Levels of a potential that changes its power in two dimensions, bounded by its classical partition function

In the continuum in two dimensions, H = −∇² + V(r) (ħ = 1, mass ½), with V(r) = 30r√(1 + r). Bound the lowest level E for |m| = 0, 1, 2, 4, 6, 7 and 10, from integrals of the Boltzmann factor e^(−tV). Errors, in brackets, are relative to the kinetic energy.

Bounds are rounded outwards (lower ones down, upper ones up). Errors come from the printed numbers, unless stated otherwise.

Dividing out r^|m| makes each of these levels a ground state in D = 2 + 2|m| dimensions. There the classical partition function is Z = cJ/t^(D/2), with J = ∫r^(D−1) e^(−tV) dr and c = 2^(1−D)/Γ(D/2). Golden–Thompson gives e^(−tE) ≤ Z for every t (Symanzik's bound). One can instead bound the kinetic energy by the density's entropy (log-Sobolev), and then use Gibbs' variational principle. That raises the bound to E ≥ (D ln(e/2) − ln Z)/t, which is exact for an oscillator. For comparison, Hardy's inequality gives E ≥ min[V + 0.25(D − 2)²/r²]. From above, ψ = e^(−tV/2) has the energy ⟨V⟩ + 0.25t²⟨V′²⟩, where V′ = 15(2 + 3r)/√(1 + r). Integrals are enclosed in interval arithmetic, and errors are measured from the middle of a validated node count's interval.

For m = 0, D = 2, c = 1/2 and 18.934 < E < 18.935, with a kinetic energy near 6.91.
- Symanzik, at t = 0.18: J ≈ 0.02423 and ln Z ≈ −2.699, so E ≥ 14.99 (57%).
- Log-Sobolev, at t = 0.15: J ≈ 0.03333, so tE is at least about 0.614 + 2.197, and E ≥ 18.74 (2.8%). Numerically, Gibbs' step causes 80% of the unrounded error.
- The trial state, at t = 0.14: ⟨V⟩ ≈ 12.345 and ⟨V′²⟩ ≈ 1534.7, so E ≤ 19.87 (14%).

The log-Sobolev bound in the other sectors:
|m| | c | t | J | ln Z | lower
1 | 1/8 | 0.165 | 0.003522 | −4.125 | 32.43 (1.4%)
2 | 1/64 | 0.18 | 0.0007770 | −6.175 | 44.53 (0.91%)
4 | 1/12288 | 0.196 | 0.0001701 | −9.947 | 66.40 (0.53%)
6 | 1/5898240 | 0.21 | 0.00010026 | −13.8734 | 86.52 (0.35%)
7 | 1/165150720 | 0.213 | 0.00012100 | −15.5704 | 96.15 (0.29%)
10 | 1/7610145177600 | 0.225 | 0.00038871 | −21.1050 | 123.803 (0.20%)

The other two lower bounds, the trial state's upper bound, and the true level with its uncertified kinetic energy:
|m| | Hardy | Symanzik | trial state | E between | ⟨T⟩
1 | 20.2 (103%) | 25.8 (56%) | 33.28 (5.6%) | 32.603 and 32.604 | 12.1
2 | 33.7 (65%) | 35.3 (56%) | 45.27 (3.5%) | 44.683 and 44.684 | 16.9
4 | 56.8 (38%) | 52.5 (55%) | 67.00 (1.8%) | 66.534 and 66.535 | 25.6
6 | 77.5 (27%) | 68.2 (55%) | 87.02 (1.1%) | 86.637 and 86.638 | 33.7
7 | 87.4 (24%) | 75.7 (55%) | 96.63 (0.99%) | 96.257 and 96.258 | 37.6
10 | 115.5 (17%) | 97.2 (54%) | 124.22 (0.65%) | 123.8996 and 123.8997 | 49.0

Hardy beats Symanzik for |m| = 4, 6, 7 and 10, but never beats log-Sobolev here.